Contact forces on a line: energy bounds for AAAABB with masses 1 : 1

Particles on a continuous line, at zero total momentum, have H = Σpᵢ²/2mᵢ − Σgᵢⱼ δ(xᵢ − xⱼ), with ħ = 1, masses m_A = 1 and m_B = 1, and couplings g_AA = 2, g_AB = 1 and g_BB = 0. Like particles are bosons. Bound the bottom E of the spectrum of AAAABB, and test its stability.

Bounds given as decimals are rounded outwards (lower ones down, upper ones up), and decimal values of ε down. Percentages come from the printed numbers.

Pairs. If the kinetic energy is shared out as Σaᵢⱼpᵢⱼ², with pᵢⱼ conjugate to xᵢ − xⱼ, each attractive pair contributes at least −g²/4a. With μ the reduced mass, the naive a = 1/(10μ) drops the pairs' overall motion, and Hall and Post's a = (mᵢ + mⱼ)/(2μΣm) does not. Their optimized version also mixes spectators' momenta into each pᵢⱼ (particles are numbered alphabetically). Percentages are gaps to the best upper bound, relative to its size.
The attractive pairs AA and AB get a = (1/5, 1/5) and E ≥ 6 × (−5) + 8 × (−5/4) = −40 (140%), or a = (1/3, 1/3) and E ≥ 6 × (−3) + 8 × (−3/4) = −24 (44%). With p₁₂ = (p₁ − p₂)/2 and p₁₅ = (p₁ − p₅)/2 + (1/6)(p₂ + p₃ + p₄ + p₆), the shares can be a = (0.4400, 0.2700), rounded down, and E ≥ −21.05 (26%).

Orderings. Cut space into the orderings of the particles, and split each contact's g into shares y and y′ for the two orderings that meet there. In one ordering, give the particles numbers u that step up by y from left to right. Completing the squares |∂ᵢΨ + 2mᵢuᵢΨ|², with Σmu shifted to 0, absorbs those shares and leaves the energy ε = −2[Σmu² − (Σmu)²/Σm], so E ≥ min ε. One choice is y = g/2. Another is Barta's, 2mᵢuᵢ = −∂ᵢ ln ψ for ψ = exp(−Σκᵢⱼ|xᵢ − xⱼ|) with κ = μg, and then ε is ψ's local energy. Mirror images are counted together.
Here κ = 1 (AA), 1/2 (AB) and 0 (BB).
ordering | ε for y = g/2 | 2mu from ψ | its ε
AAAABB | −62/3 | −4, −2, 0, 2, 2, 2 | −16
AAABAB | −17 | −4, −2, 0, 1, 3, 2 | −17
AAABBA | −38/3 | −4, −2, 0, 1, 1, 4 | −19
AABAAB | −50/3 | −4, −2, 0, 1, 3, 2 | −17
AABABA | −35/3 | −4, −2, 0, 1, 1, 4 | −19
AABBAA | −10 | −4, −2, 0, 0, 2, 4 | −20
ABAAAB | −59/3 | −4, −1, −1, 1, 3, 2 | −16
ABAABA | −14 | −4, −1, −1, 1, 1, 4 | −18
BAAAAB | −26 | −2, −3, −1, 1, 3, 2 | −14
Halving is limited by BAAAAB, where u = (0, 1/2, 3/2, 5/2, 7/2, 4) and E ≥ −2[37 − 12²/6] = −26 (56%). Barta's choice is limited by AABBAA, and gives E ≥ −20 (20%).

Best shares. Maximizing min ε, with y + y′ ≥ g at each contact, is a convex problem, whose solution is rounded here. The last column compares its multipliers with the orderings' probabilities in the best one-term trial state, each rounded so that they add up to 1.
ordering | y | ε | probability
AAAABB | 1, 1, 1, 0.088, 0 | −16.73 | 0.170 / 0.171
AAABAB | 1, 1, 0.451, 0.912, −0.222 | −16.73 | 0.143 / 0.141
AAABBA | 1, 1, 0.485, 0, 1.222 | −16.74 | 0.093 / 0.084
AABAAB | 1, 0.824, 0.549, 1, −0.224 | −16.73 | 0.140 / 0.141
AABABA | 1, 0.849, 0.515, 0.143, 1.224 | −16.72 | 0.092 / 0.083
AABBAA | 1, 0.857, 0, 0.857, 1 | −16.74 | 0.041 / 0.037
ABAAAB | 1.203, 0.176, 1, 1, −0.222 | −16.73 | 0.155 / 0.160
ABAABA | 1.222, 0.151, 1, 0.151, 1.222 | −16.73 | 0.051 / 0.047
BAAAAB | −0.203, 1, 1, 1, −0.203 | −16.73 | 0.115 / 0.136
So E ≥ −16.74, and with six decimals in y, E ≥ −16.726 (0.25%, 0.1 s).

Upper bounds. The state exp(−Σ c × gap between neighbours) is continuous if each rate c depends only on the two groups that the gap separates, and an ordering then has weight Π1/c, as does its mirror image.
Barta's ψ has c = 4 (A|AAABB), 2 (B|AAAAB), 6 (AA|AABB), 5 (AB|AAAB), 4 (BB|AAAA), 6 (AAA|ABB) and 6 (AAB|AAB), and the weighted mean of its ε gives E ≤ −16.56. Rates (3.9, 2.3, 5.9, 5.2, 4.3, 6.1, 6.1) give −16.660, and a sum of six such terms gives −16.685 (5.0 s).

Result. The same method bounds the fragments, whose energies are the break-up thresholds. For the whole cluster, −16.726 ≤ E ≤ −16.685. The thresholds obey E(AAAAB) ≥ −13.296, E(AAAA) + E(BB) ≥ −10.000, E(AAABB) ≥ −7.899 and E(AAAB) + E(AB) ≥ −6.149, and the rest are no lower than the last, so AAAABB is stable by at least 3.3.